Seven quantum particles joined as a network of 10 bonds: bounds from springs

Seven distinguishable particles of mass 1 move in the three-dimensional continuum at zero total momentum. They are bonded along 12, 15, 16, 23, 34, 36, 45, 46, 56, 57, and H = Σpᵢ²/2mᵢ + Σ_bonds v(r), with ħ = 1. Bound the ground-state energy E for v = −1/√r and v = r³.

Bounds are rounded outwards (lower ones down, upper ones up), and the constants in their formulas in the safe direction. Percentages come from the printed numbers.

If the kinetic energy is at least Σap², with each p conjugate to its bond, then E is at least the sum of the lowest levels e(a) of ap² + v. The naive split divides each particle's 1/2m equally among its bonds. Any springs kr²/2 on the bonds give a split that wastes nothing: if their ground state has ⟨r²⟩ = (3/2)D on a bond, then a = kD²/2 and p = Σₗ⟨rₗ·r⟩pₗ/⟨r²⟩ (optimized Hall–Post). In the tables D, a and e are rounded down in turn, and sums count each bond of a row. For k = 1 the normal modes' z = ω² solve (z² − 8z + 14)(z⁴ − 12z³ + 48z² − 72z + 33) = 0, and are 0.825, 1.87, 2.59, 4.13, 5.18, 5.41, so Σω = ΣD ≈ 10.52.
bonds | naive a | D | a
12 | 1/6 + 1/4 = 5/12 | 1.138881 | 0.648524
15 | 1/6 + 1/8 = 7/24 | 1.012722 | 0.512802
16 | 1/6 + 1/8 = 7/24 | 0.992104 | 0.492135
23 | 1/4 + 1/6 = 5/12 | 1.140457 | 0.650321
34 | 1/6 + 1/6 = 1/3 | 1.038272 | 0.539004
36 | 1/6 + 1/8 = 7/24 | 0.990971 | 0.491011
45 | 1/6 + 1/8 = 7/24 | 1.005471 | 0.505485
46 | 1/6 + 1/8 = 7/24 | 0.961037 | 0.461796
56 | 1/8 + 1/8 = 1/4 | 0.934795 | 0.436920
57 | 1/8 + 1/2 = 5/8 | 1.303410 | 0.849438

For v = −1/√r, scaling gives e(a) ≥ −0.438042/a^(1/3). The best springs obey k ∝ 1/D^(5/4), solved by iteration (0.06 s) and rounded.
bond | naive e | e at k = 1 | tuned k | D | a | e
12 | −0.5865 | −0.5061 | 0.65 | 1.3721 | 0.6118 | −0.5160
15 | −0.6606 | −0.5473 | 0.86 | 1.0990 | 0.5193 | −0.5450
16 | −0.6606 | −0.5549 | 0.9 | 1.0617 | 0.5072 | −0.5493
23 | −0.5865 | −0.5056 | 0.65 | 1.3750 | 0.6144 | −0.5153
34 | −0.6318 | −0.5383 | 0.83 | 1.1288 | 0.5287 | −0.5418
36 | −0.6606 | −0.5553 | 0.89 | 1.0675 | 0.5071 | −0.5494
45 | −0.6606 | −0.5499 | 0.89 | 1.0683 | 0.5078 | −0.5491
46 | −0.6606 | −0.5668 | 0.97 | 0.9977 | 0.4827 | −0.5585
56 | −0.6954 | −0.5773 | 1 | 0.9731 | 0.4734 | −0.5621
57 | −0.5124 | −0.4626 | 0.42 | 1.9513 | 0.7995 | −0.4720
Summing over bonds gives E ≥ −6.3156 (naive), −5.3641 (k = 1) and −5.3585 (tuned k). Parabolas α + 0.0446 kr²/2 that touch v lie above it, so envelope theory gives Σα + (3/2)Σω ≤ −7.3512 + 13.9271 × √0.0446, and E ≤ −4.4099. A Gaussian with variances sD has ⟨H⟩ ≤ 3.4818/s − 8.2566/s^(1/4), so E ≤ −5.2020 at s = 2.01. Write it as exp(−ρ²/4s). Any function of this hyperradius ρ sees at most −0.77374∇² − 16.705/√ρ in 18 dimensions, the operator that reproduces those terms, so E ≤ −5.2302.
Thus −5.3585 ≤ E ≤ −5.2302. Relative to the best upper bound, the three splits fall short by 21%, 2.6% and 2.5%, and the envelope misses by 16%. Tuning the springs closes 4% of the gap left at k = 1.

For v = r³, scaling gives e(a) ≥ 3.45056 a^(3/5). The best springs obey k ∝ √D, solved by iteration (0.06 s) and rounded.
bond | naive e | e at k = 1 | tuned k | D | a | e
12 | 2.040 | 2.66100 | 0.95 | 1.175031 | 0.655831 | 2.67895
15 | 1.647 | 2.31131 | 0.9 | 1.066189 | 0.511541 | 2.30790
16 | 1.647 | 2.25496 | 0.89 | 1.047957 | 0.488705 | 2.24552
23 | 2.040 | 2.66542 | 0.95 | 1.176429 | 0.657392 | 2.68277
34 | 1.784 | 2.38146 | 0.91 | 1.091226 | 0.541802 | 2.38887
36 | 1.647 | 2.25187 | 0.89 | 1.045587 | 0.486497 | 2.23943
45 | 1.647 | 2.29147 | 0.9 | 1.060995 | 0.506569 | 2.29441
46 | 1.647 | 2.17049 | 0.88 | 1.019871 | 0.457660 | 2.15881
56 | 1.501 | 2.09957 | 0.87 | 0.992807 | 0.428764 | 2.07596
57 | 2.602 | 3.12873 | 1 | 1.308969 | 0.856699 | 3.14475
Summing over bonds gives E ≥ 18.202 (naive), 24.21628 (k = 1) and 24.21737 (tuned k). Parabolas α + 3.16 kr²/2 that touch v lie below it, so envelope theory gives Σα + (3/2)Σω ≥ −4.486 + 15.112 × √3.16, and E ≥ 22.377. A Gaussian with variances sD has ⟨H⟩ ≤ 3.7781/s + 73.675 s^(3/2), so E ≤ 24.299 at s = 0.259. Functions of its hyperradius see at most −0.83958∇² + 0.92675 ρ³ in 18 dimensions, so E ≤ 24.279.
Thus 24.21737 ≤ E ≤ 24.279. Relative to the best upper bound, the three splits fall short by 25%, 0.26% and 0.25%, and the envelope misses by 7.8%. Tuning the springs closes 2% of the gap left at k = 1.